Which solvable potential comes closest to a sum of two powers in five dimensions?

In the continuum in five dimensions, H = −∇² + V(r) (ħ = 1, mass ½), with V(r) = r² + 0.2√r. With n radial nodes, bound the levels (n = 1, ℓ = 0), (n = 0, ℓ = 2), (n = 1, ℓ = 1) and (n = 2, ℓ = 0) by pointwise comparison with solvable potentials. Errors, in brackets, are relative to the kinetic energy.

Bounds are rounded outwards (lower ones down, upper ones up). Errors and the gap come from the printed numbers.

Let U be V plus the centrifugal term. If U − W ≥ c everywhere, min–max puts each level above c plus W's level, and U − W ≤ c puts it below. Each c is proved in interval arithmetic, for rounded parameters. Only some of the forms tried are listed. On each side the last is the best, leaving aside any that barely improves on a simpler one. Errors are measured from the middle of the node count's interval.

For n = 1, ℓ = 0, U = r² + 0.2√r + 2/r², and a validated node count gives 9.27196 < E < 9.27197, with a kinetic energy near 4.53.
- The oscillator form, W = s(s − 1)/r² + b²r², has the level b(4n + 2s + 1). With s = 2 and b = 1: W = 2/r² + r² and U − W ≥ 0, tightest at r = 0. Adding 1·9 ≈ 9.000 gives E ≥ 9.00 (6.0%).
- Pseudoharmonic, with s = 1.97 and b = 1: W = 1.9109/r² + r² and U − W ≥ 0.2806, tightest at r ≈ 1.3. Adding 1·8.94 ≈ 8.9400 gives E ≥ 9.220 (1.1%).
- The Pöschl–Teller form, W = α²s(s − 1)/sinh²(αr) − α²b(b + 1) sech²(αr), has the level −α²(b − s − 2n)² if b > s + 2n. With α = 0.044, s = 1.99 and b = 523: W = 0.0038141136/sinh²(0.044r) − 530.564672 sech²(0.044r) and U − W ≥ 530.76804, tightest at r ≈ 2.3. Adding −(0.044·519.01)² ≈ −521.50299 gives E ≥ 9.2650 (0.15%).
- Oscillator, with s = 2 and b = 1.01: W = 2/r² + 1.0201r² and U − W ≤ 0.2033, tightest at r ≈ 1.8. Adding 1.01·9 ≈ 9.0900 gives E ≤ 9.294 (0.49%).
- From above, the search found no gain from moving s away from 2 in the oscillator form.
The gap is 0.64%. This is how far the two best curves lie from U:
r | 0.52 | 0.88 | 2.2 | 2.8 | 3.3
probability inside r | 2% | 15% | 51% | 87% | 98%
Pöschl–Teller, below | 0.0455 | 0.0039 | 0.0001 | 0.0041 | 0.0234
oscillator, above | 0.0645 | 0.0312 | 0.0039 | 0.0262 | 0.0589

For n = 0, ℓ = 2, U = r² + 0.2√r + 12/r², and a validated node count gives 9.28489 < E < 9.28490, with a kinetic energy near 4.54.
- Pseudoharmonic, with s = 3.97 and b = 1: W = 11.7909/r² + r² and U − W ≥ 0.3328, tightest at r ≈ 1.8. Adding 1·8.94 ≈ 8.9400 gives E ≥ 9.272 (0.28%).
- Pöschl–Teller, with α = 0.031, s = 3.99 and b = 1050: W = 0.0114648261/sinh²(0.031r) − 1060.51155 sech²(0.031r) and U − W ≥ 1060.74845, tightest at r ≈ 2.6. Adding −(0.031·1046.01)² ≈ −1051.46558 gives E ≥ 9.2828 (0.046%).
- Oscillator, with s = 4 and b = 1.01: W = 12/r² + 1.0201r² and U − W ≤ 0.20325, tightest at r ≈ 1.8. Adding 1.01·9 ≈ 9.09000 gives E ≤ 9.2933 (0.19%).

For n = 1, ℓ = 1, U = r² + 0.2√r + 6/r², and a validated node count gives 11.28969 < E < 11.28970, with a kinetic energy near 5.54.
- Oscillator, with s = 3 and b = 1: W = 6/r² + r² and U − W ≥ 0, tightest at r = 0. Adding 1·11 ≈ 11.000 gives E ≥ 11.00 (5.2%).
- Pseudoharmonic, with s = 2.97 and b = 1: W = 5.8509/r² + r² and U − W ≥ 0.311, tightest at r ≈ 1.5. Adding 1·10.94 ≈ 10.9400 gives E ≥ 11.251 (0.70%).
- Pöschl–Teller, with α = 0.032, s = 2.99 and b = 986: W = 0.0060929024/sinh²(0.032r) − 996.538368 sech²(0.032r) and U − W ≥ 996.76362, tightest at r ≈ 2.7. Adding −(0.032·981.01)² ≈ −985.47775 gives E ≥ 11.2858 (0.070%).
- Oscillator, with s = 3 and b = 1.01: W = 6/r² + 1.0201r² and U − W ≤ 0.2033, tightest at r ≈ 1.8. Adding 1.01·11 ≈ 11.1100 gives E ≤ 11.314 (0.44%).

For n = 2, ℓ = 0, U = r² + 0.2√r + 2/r², and a validated node count gives 13.2949 < E < 13.2950, with a kinetic energy near 6.54.
- Oscillator, with s = 2 and b = 1: W = 2/r² + r² and U − W ≥ 0, tightest at r = 0. Adding 1·13 ≈ 13.000 gives E ≥ 13.00 (4.5%).
- Pseudoharmonic, with s = 1.97 and b = 1: W = 1.9109/r² + r² and U − W ≥ 0.2806, tightest at r ≈ 1.3. Adding 1·12.94 ≈ 12.9400 gives E ≥ 13.220 (1.1%).
- Pöschl–Teller, with α = 0.035, s = 1.99 and b = 825: W = 0.0024133725/sinh²(0.035r) − 834.77625 sech²(0.035r) and U − W ≥ 834.9851, tightest at r ≈ 1.0. Adding −(0.035·819.01)² ≈ −821.7023 gives E ≥ 13.282 (0.20%).
- Oscillator, with s = 2 and b = 1.01: W = 2/r² + 1.0201r² and U − W ≤ 0.2033, tightest at r ≈ 1.8. Adding 1.01·13 ≈ 13.1300 gives E ≤ 13.334 (0.60%).

By these comparisons, the step from (n = 1, ℓ = 0) up to (n = 0, ℓ = 2) is between −0.012 and 0.029, which leaves their order open.